Lowest subband of a rectangular wire with 100 meV barriers

In this cross-section the outer rectangles reach to infinity. The inner column is 5 nm wide, and the inner row is 5 nm high.

 1   2   3
 4  [5]  6
 7   8   9

Brackets mark the well material, with V = 0 and effective mass m = 0.35. Elsewhere V = 100 meV and m = 0.4. Bound the lowest level E of −∇·c∇ + V in the plane, where c = (38.1/m) meV·nm². Then bound the probabilities of some well-occupied rectangles.

Bounds, including those on probabilities, are rounded outwards (lower ones down, upper ones up). Gaps and the probabilities' ranges come from the printed bounds.

In meV and nm, c = 108.9 in the well and 95.25 outside. Motion along any one column or row costs at least that line's one-dimensional lowest level ε.

line | well widths | ε ≥
column 1, 4, 7 | no well | 100
column 2, 5, 8 | 5 nm | 20.2
column 3, 6, 9 | no well | 100
row 1, 2, 3 | no well | 100
row 4, 5, 6 | 5 nm | 20.2
row 7, 8, 9 | no well | 100

With ε as the potential along the other axis, and the smaller c throughout, the adiabatic bound is E ≥ 37.9 by columns and 37.9 by rows. Hard walls around a 5×5 nm rectangle give E ≤ 108.9×2π²/25 ≤ 86.0, already a bound state.

Hersch's method gives each shared border its own number p, and adds p∫ψ² over that border to the energy on one side and −p∫ψ² on the other, which changes nothing in total. Each rectangle then separates into intervals with these Robin coefficients at their ends (c∂ψ/∂n + pψ = 0), and E is at least the lowest rectangle's level. The table gives each interval's two coefficients and its ground state, with rounded constants and coordinates measured within the rectangle, and adds up the exact levels, each rounded down.

rectangle | x ends: ground state | y ends: ground state | level ≥
1 | (open, −53.6): exp(0.563x) | (−53.6, open): exp(−0.563y) | 100 − 30.2 − 30.2 = 39.6
2 | (53.6, 53.6): cos(0.387x − 0.97) | (−84.3, open): exp(−0.885y) | 100 + 14.2 − 74.7 = 39.5
3 | (−53.6, open): exp(−0.563x) | (−53.6, open): exp(−0.563y) | 100 − 30.2 − 30.2 = 39.6
4 | (open, −84.3): exp(0.885x) | (53.6, 53.6): cos(0.387y − 0.97) | 100 − 74.7 + 14.2 = 39.5
5 | (84.3, 84.3): sin(0.427x + 0.50) | (84.3, 84.3): sin(0.427y + 0.50) | 19.8 + 19.8 = 39.6
6 | (−84.3, open): exp(−0.885x) | (53.6, 53.6): cos(0.387y − 0.97) | 100 − 74.7 + 14.2 = 39.5
7 | (open, −53.6): exp(0.563x) | (open, −53.6): exp(0.563y) | 100 − 30.2 − 30.2 = 39.6
8 | (53.6, 53.6): cos(0.387x − 0.97) | (open, −84.3): exp(0.885y) | 100 + 14.2 − 74.7 = 39.5
9 | (−53.6, open): exp(−0.563x) | (open, −53.6): exp(0.563y) | 100 − 30.2 − 30.2 = 39.6

Hence E ≥ 39.5, set by rectangles 2, 4, 6 and 8. Subdividing tightens this. Each row below uses the optimal p on its grid for the lower bound, and Rayleigh–Ritz with piecewise biquadratic functions for the upper one. Those end in exponential tails.

parts per inner side | per open side | numbers p | lower | upper | gap/upper | time
1 | 1 | 12 | 39.66 | 39.91 | 0.63% | 8 ms
2 | 2 | 60 | 39.68 | 39.85 | 0.43% | 10 ms
4 | 4 | 264 | 39.704 | 39.746 | 0.11% | 30 ms
8 | 8 | 1104 | 39.7139 | 39.7203 | 0.016% | 0.1 s
16 | 17 | 4900 | 39.7166 | 39.7179 | 0.0033% | 0.6 s

Against 39.7179, the adiabatic 37.9 is 4.6% too low, Hersch's 39.5 is 0.55% too low, and the hard-wall value is 2.17 times as high.

Add a potential ±v where the ground state has probability P. As a trial state it gives E(±v) ≤ E ± vP, so with E ≤ 39.7179, Hersch's lower bounds on E(+v) and E(−v) confine P.

place | v | E(+v) ≥ | E(−v) ≥ | proved range of P | best trial state
5 | 2 | 41.4325 | 37.9892 | 85.7% to 86.5% | 86.1%
2 | 2 | 39.7785 | 39.6475 | 3.0% to 3.6% | 3.3%
the barrier | 2 | 39.9892 | 39.4325 | 13.5% to 14.3% | 13.9%